Stacking of close-packed layers, with J₁, J₂, J₃, J₅ and K

An infinite stack of close-packed layers has each layer in position A, B or C, unlike the one below. Let σᵢ = +1 if the step to layer i is A→B, B→C or C→A, and −1 otherwise. The energy is the sum over i of w = −J₁σᵢ₋₁σᵢ − J₂σᵢ₋₂σᵢ − J₃σᵢ₋₃σᵢ − J₅σᵢ₋₅σᵢ − Kσᵢ₋₅σᵢ₋₃σᵢ₋₂σᵢ. Bound the least energy per layer, E₀, over all sequences, for (J₁, J₂, J₃, J₅, K) = (2, −2, 2, −1, −2), (−1, −2, −3, −1, −2) and (1, −1, 1, −1, −2).

Call a layer h if its two neighbours have the same position, and c otherwise. Then σ changes sign exactly at the h layers, so the letters fix every term. A sequence is a walk v → v′ on 16 states, the last four symbols, and w(x) is the cost of appending x. For any function u, u(v′) − u(v) telescopes, so E₀ ≥ min [w + u(v′) − u(v)] over all steps. Any cycle's mean cost is an upper bound, and the best u reaches the minimum mean cycle.

For (2, −2, 2, −1, −2), no step is cheaper than appending c to cchh, so E₀ ≥ −2 − 2 − 2 + 1 − 2 = −7. Let fₖ(v) = min [w + fₖ₋₁(v′)], with f₀ = 0, be the least cost of k steps from v.

v | w(c) | w(h) | f₁ | f₂ | f₃ | f₄
cccc | 1 | −1 | −1 | −6 | −9 | −10
ccch | −5 | 5 | −5 | −8 | −9 | −14
cchc | 3 | −3 | −3 | −4 | −9 | −10
cchh | −7 | 7 | −7 | −8 | −13 | −14
chcc | −5 | 5 | −5 | −10 | −11 | −16
chch | 1 | −1 | −1 | −6 | −7 | −12
chhc | 1 | −1 | −1 | −6 | −7 | −10
chhh | −5 | 5 | −5 | −8 | −13 | −14
hccc | −5 | 5 | −5 | −6 | −11 | −14
hcch | 1 | −1 | −1 | −8 | −9 | −14
hchc | 1 | −1 | −1 | −4 | −9 | −10
hchh | −5 | 5 | −5 | −6 | −11 | −12
hhcc | 1 | −1 | −1 | −4 | −9 | −10
hhch | −5 | 5 | −5 | −6 | −9 | −14
hhhc | 3 | −3 | −3 | −8 | −9 | −12
hhhh | −7 | 7 | −7 | −10 | −15 | −16

Cutting the walk into free pieces of k steps gives E₀ ≥ min fₖ/k = −7, −5, −5, −4. Karp's algorithm finds the cycle (cccchchhch) = 30R, which gives E₀ ≤ −3, leaving gaps of 40%, 20%, 20%, 10%. Gaps are relative to the full range of the energy per layer, from the minimum to the maximum mean cycle, 10. Take u = min [fₖ + 3k] over k = 0 to 4. Then no excess Δ = w + u(v′) − u(v) + 3 is negative:

v | u | Δ(c) | Δ(h)
cccc | 0 | 4 | 0
ccch | −2 | 0 | 6
cchc | 0 | 2 | 0
cchh | −4 | 0 | 10
chcc | −4 | 0 | 10
chch | 0 | 4 | 0
chhc | 0 | 4 | 0
chhh | −4 | 0 | 6
hccc | −2 | 0 | 8
hcch | −2 | 6 | 0
hchc | 0 | 0 | 2
hchh | −2 | 0 | 6
hhcc | 0 | 2 | 0
hhch | −2 | 0 | 8
hhhc | −2 | 8 | 0
hhhh | −6 | 0 | 10

Δ vanishes along hhch → hchc → chcc → hccc → cccc → ccch → cchc → chch → hchh → chhc → hhch, which repeats (cccchchhch), the polytype 30R with layers ABCABCBABACABCABACACBCABCACBCB, so E₀ = (J₂ + 3J₅ + 3K − J₁ − J₃)/5 = −3. No other cycle ties. A cheapest fault, …(cccchchhch) chhch (cccchchhch)…, pays 2 on hchc → chch. Now vary J₃ alone. As E₀ is concave, certificates at the crossings and limits (not shown) prove the whole table.

a ground state | E₀ | range
(cch) = 6H | 1 + J₃ | J₃ ≤ −5
(cccch) = 10H | (J₃ − 15)/5 | −5 ≤ J₃ ≤ 1
(cccchchhch) = 30R | (−13 − J₃)/5 | 1 ≤ J₃ ≤ 3
(chchh) = 10H | (−7 − 3J₃)/5 | 3 ≤ J₃ ≤ 23/3
(chh) = 9R | (5 − 3J₃)/3 | J₃ ≥ 23/3

For (−1, −2, −3, −1, −2), no step is cheaper than appending h to cccc, so E₀ ≥ −1 − 2 − 3 − 1 − 2 = −9.

v | w(c) | w(h) | f₁ | f₂ | f₃ | f₄ | f₅ | f₆ | f₇ | f₈ | f₉ | f₁₀ | f₁₁
cccc | 9 | −9 | −9 | −16 | −17 | −18 | −19 | −22 | −25 | −26 | −29 | −30 | −33
ccch | −7 | 7 | −7 | −8 | −9 | −10 | −13 | −16 | −17 | −20 | −21 | −24 | −25
cchc | 1 | −1 | −1 | −2 | −3 | −6 | −9 | −10 | −13 | −14 | −17 | −18 | −21
cchh | 1 | −1 | −1 | −4 | −9 | −10 | −11 | −12 | −17 | −18 | −19 | −22 | −25
chcc | 3 | −3 | −3 | −4 | −7 | −10 | −11 | −12 | −13 | −16 | −19 | −20 | −23
chch | −1 | 1 | −1 | −2 | −5 | −6 | −9 | −12 | −13 | −16 | −17 | −20 | −23
chhc | −1 | 1 | −1 | −10 | −11 | −12 | −13 | −18 | −19 | −20 | −21 | −26 | −27
chhh | 3 | −3 | −3 | −4 | −5 | −10 | −11 | −14 | −15 | −18 | −21 | −22 | −23
hccc | 3 | −3 | −3 | −10 | −13 | −14 | −15 | −16 | −19 | −22 | −23 | −26 | −27
hcch | −1 | 1 | −1 | −2 | −3 | −8 | −9 | −10 | −11 | −16 | −17 | −18 | −21
hchc | −1 | 1 | −1 | −4 | −5 | −8 | −11 | −12 | −13 | −14 | −17 | −20 | −21
hchh | 3 | −3 | −3 | −6 | −7 | −8 | −13 | −14 | −17 | −18 | −21 | −24 | −25
hhcc | 9 | −9 | −9 | −10 | −11 | −12 | −17 | −18 | −19 | −20 | −25 | −26 | −27
hhch | −7 | 7 | −7 | −8 | −11 | −12 | −15 | −18 | −19 | −20 | −21 | −24 | −27
hhhc | 1 | −1 | −1 | −8 | −9 | −12 | −13 | −16 | −19 | −20 | −21 | −24 | −25
hhhh | 1 | −1 | −1 | −2 | −7 | −8 | −11 | −12 | −15 | −18 | −19 | −20 | −23

So E₀ ≥ min fₖ/k = −9, −8, −17/3, −9/2, −19/5, −11/3, −25/7, −13/4, −29/9, −3, −3. Karp's algorithm finds the cycle (cchh) = 12R, which gives E₀ ≤ −2, leaving gaps of 64%, 55%, 33%, 23%, 16%, 15%, 14%, 11%, 11%, 9.1%, 9.1%. Gaps are relative to the full range, 11. Take u = min [fₖ + 2k] over k = 0 to 11. Then no excess Δ = w + u(v′) − u(v) + 2 is negative:

v | u | Δ(c) | Δ(h)
cccc | −12 | 11 | 0
ccch | −5 | 0 | 11
cchc | 0 | 1 | 0
cchh | −3 | 0 | 1
chcc | −2 | 0 | 1
chch | −1 | 1 | 0
chhc | −6 | 0 | 3
chhh | −3 | 3 | 0
hccc | −7 | 0 | 1
hcch | 0 | 1 | 0
hchc | −1 | 0 | 3
hchh | −4 | 3 | 0
hhcc | −7 | 11 | 0
hhch | −6 | 0 | 11
hhhc | −5 | 1 | 0
hhhh | −2 | 0 | 1

Δ vanishes along cchh → chhc → hhcc → hcch → cchh, which repeats (cchh), the polytype 12R with layers ABCACABCBCAB, so E₀ = K = −2. The only other such cycle, (cccchchhhhch) = 36R, shares no state with it, so there is no residual entropy. Now vary J₅ alone.

a ground state | E₀ | range
(cccch) = 10H | (5J₅ − 4)/5 | J₅ ≤ −6/5
(cchh) = 12R | −2 | −6/5 ≤ J₅ ≤ −2/3
(cchchhhhch) = 10H | (−12 − 3J₅)/5 | −2/3 ≤ J₅ ≤ 0
(cchch) = 15R | (−12 − 5J₅)/5 | J₅ ≥ 0

For (1, −1, 1, −1, −2), no step is cheaper than appending c to ccch, so E₀ ≥ −1 − 1 + 1 − 1 − 2 = −4.

v | w(c) | w(h) | f₁ | f₂ | f₃ | f₄ | f₅ | f₆ | f₇ | f₈ | f₉ | f₁₀
cccc | 2 | −2 | −2 | −6 | −8 | −10 | −12 | −14 | −18 | −20 | −22 | −24
ccch | −4 | 4 | −4 | −6 | −8 | −10 | −12 | −16 | −18 | −20 | −22 | −24
cchc | 2 | −2 | −2 | −4 | −6 | −8 | −12 | −14 | −16 | −18 | −20 | −24
cchh | −4 | 4 | −4 | −4 | −8 | −8 | −12 | −16 | −18 | −22 | −24 | −26
chcc | −4 | 4 | −4 | −8 | −10 | −14 | −16 | −18 | −20 | −22 | −26 | −28
chch | 2 | −2 | −2 | −4 | −4 | −8 | −8 | −12 | −16 | −18 | −22 | −24
chhc | 0 | 0 | 0 | −4 | −4 | −8 | −12 | −14 | −18 | −20 | −22 | −24
chhh | −2 | 2 | −2 | −4 | −8 | −8 | −12 | −16 | −18 | −22 | −24 | −26
hccc | −4 | 4 | −4 | −6 | −10 | −12 | −14 | −16 | −18 | −22 | −24 | −26
hcch | 2 | −2 | −2 | −6 | −6 | −10 | −10 | −14 | −18 | −20 | −24 | −26
hchc | 0 | 0 | 0 | −4 | −8 | −10 | −14 | −16 | −18 | −20 | −22 | −26
hchh | −2 | 2 | −2 | −2 | −6 | −6 | −10 | −14 | −16 | −20 | −22 | −24
hhcc | 2 | −2 | −2 | −4 | −8 | −8 | −12 | −12 | −16 | −20 | −22 | −26
hhch | −4 | 4 | −4 | −4 | −8 | −12 | −14 | −18 | −20 | −22 | −24 | −26
hhhc | 2 | −2 | −2 | −6 | −6 | −10 | −14 | −16 | −20 | −22 | −24 | −26
hhhh | −4 | 4 | −4 | −6 | −10 | −10 | −14 | −18 | −20 | −24 | −26 | −28

So E₀ ≥ min fₖ/k = −4, −4, −10/3, −7/2, −16/5, −3, −20/7, −3, −26/9, −14/5. Karp's algorithm finds the cycle (cccch) = 10H, which gives E₀ ≤ −12/5, leaving gaps of 25%, 25%, 15%, 17%, 13%, 9.4%, 7.1%, 9.4%, 7.6%, 6.3%. Gaps are relative to the full range, 32/5. Take u = min [fₖ + (12/5)k] over k = 0 to 10. Then no excess Δ = w + u(v′) − u(v) + 12/5 is negative:

v | u | Δ(c) | Δ(h)
cccc | −6/5 | 22/5 | 0
ccch | −8/5 | 0 | 26/5
cchc | 0 | 0 | 0
cchh | −14/5 | 0 | 32/5
chcc | −22/5 | 0 | 42/5
chch | −2/5 | 14/5 | 0
chhc | −6/5 | 8/5 | 0
chhh | −14/5 | 0 | 12/5
hccc | −14/5 | 0 | 38/5
hcch | −12/5 | 34/5 | 0
hchc | −2 | 0 | 4
hchh | −4/5 | 0 | 12/5
hhcc | −2 | 18/5 | 0
hhch | −18/5 | 0 | 46/5
hhhc | −16/5 | 28/5 | 0
hhhh | −24/5 | 0 | 32/5

Δ vanishes along ccch → cchc → chcc → hccc → cccc → ccch, which repeats (cccch), the polytype 10H with layers ABCABCBACB, so E₀ = (J₃ + 5J₅ + 3K − 3J₁ − J₂)/5 = −12/5. Other cycles, such as (cccchchhch) = 30R, have no excess either. In all, 11 steps on 10 states lie on such cycles. The largest eigenvalue of their adjacency matrix is the root 1.1010 of x¹⁰ − x⁵ − 1, whose logarithm, 0.096, is the residual entropy per layer. Now vary J₃ alone.

a ground state | E₀ | range
(cch) = 6H | (5 + 3J₃)/3 | J₃ ≤ −16/3
(cccch) = 10H | (J₃ − 13)/5 | −16/3 ≤ J₃ ≤ 1
(cccchchhch) = 30R | (−11 − J₃)/5 | 1 ≤ J₃ ≤ 3
(chchh) = 10H | (−5 − 3J₃)/5 | 3 ≤ J₃ ≤ 20/3
(chh) = 9R | (5 − 3J₃)/3 | J₃ ≥ 20/3